Frustrating spins 1 on a 7-site fragment of the face-centred cubic lattice

All 7 sites have spin s = 1. H = Σ J Sᵢ·Sⱼ over 12 bonds:
J = 1 on 1–2, 1–3, 2–4, 2–5, 2–7, 3–4, 3–6, 3–7
J = x on 1–4, 4–7, 5–7, 6–7
As x rises from 0, bound the first point x* at which the ground state's total spin changes.

Bounds are rounded outwards (lower ones down, upper ones up), and the intercepts and slopes of the states' lines are rounded up. Percentages come from the printed bounds.

Write H = A + xB. For x ≤ 0, Lieb–Mattis applies to the sublattices {1,4,5,6,7} and {2,3}, of spins 5×1 = 5 and 2×1 = 2, so S = 3. Let E be the lowest energy with S = 3, and F that of the other 7 sectors. Certified diagonalization (<0.1 s) gives, at x = 0:
S | multiplets | energy ≥ | slope ⟨B⟩ ≤
0 | 36 | −7.237 | 0.597
1 | 91 | −8.308 | 1.895
2 | 105 | −9.156 | 2.911
3 | 84 | −9.923 | 3.922
4 | 49 | −6.714 | 3.904
5 | 21 | −2.686 | 3.901
6 | 6 | 2.208 | 3.931
The one sector left out has energy ≥ 7.999.

Split B into solvable pieces, with S(…) summing spins:
  S₇·S(4,5,6) ≥ −1×(3 + 1) = −4
  S₁·S₄ ≥ −1×(1 + 1) = −2
So B ≥ −4 − 2 = −6. By Weyl, F ≥ −9.156 − 6x while E's state at x = 0 gives E ≤ −9.922 + 3.922x, so x* ≥ 0.766/9.922 ≥ 0.0772.

E and F are concave, so they lie above their chords and below their states' lines ⟨A⟩ + x⟨B⟩. The spin holds while one of E's lines is under F's chords, and has changed once one of F's lines is under E's chords. A coarse scan first finds the spin changed at x = 0.5, so start there.
x = 0.5: E ≥ −7.977 with line −9.896 + 3.841x, and F ≥ −8.24 (S = 2) with line −8.194 − 0.09x.
  −9.896 + 3.841x minus F's chord is −0.74 at 0 and 0.2645 at 0.5, so x* ≥ 0.5×0.74/1.0045 ≥ 0.368.
  −8.194 − 0.09x minus E's chord is 1.729 at 0 and −0.262 at 0.5, so x* ≤ 0.5×1.729/1.991 ≤ 0.435.
x = 0.4: E ≥ −8.362 with line −9.909 + 3.871x, and F ≥ −8.238 (S = 2) with line −8.259 + 0.056x.
  [0, 0.4] is safe: at worst, at 0.4, −8.360 < −8.238.
  −9.909 + 3.871x minus F's chord is −0.1226 at 0.4 and 0.2665 at 0.5, so x* ≥ 0.4 + 0.1×0.1226/0.3891 ≥ 0.4315.
  −8.259 + 0.056x minus E's chord is 0.1254 at 0.4 and −0.254 at 0.5, so x* ≤ 0.4 + 0.1×0.1254/0.3794 ≤ 0.4331.
x = 0.434: E ≥ −8.2304 with line −9.9063 + 3.8619x, and F ≥ −8.2368 (S = 2) with line −8.2359 − 0.0018x.
  −9.9063 + 3.8619x minus F's chord is −0.12354 at 0.4 and 0.0065646 at 0.434, so x* ≥ 0.4 + 0.034×0.12354/0.1301046 ≥ 0.4322.
  −8.2359 − 0.0018x minus E's chord is 0.12538 at 0.4 and −0.0062812 at 0.434, so x* ≤ 0.4 + 0.034×0.12538/0.1316612 ≤ 0.4324.

So 0.4322 ≤ x* ≤ 0.4324. The width is 0.046% of the lower end, and Weyl's bound reached 18% of that end. To first order in x, S = 2 would cross at (−9.156 + 9.923)/(3.922 − 2.911) ≈ 0.759. Classical spins start to cant near 0.415. Further diagonalization finds a ground state with S = 2 at x = 0.434 and 0.5; S = 1 at x = 1; S = 0 at x = 1.5, 2 and 3; S = 1 at x = 5 and 10.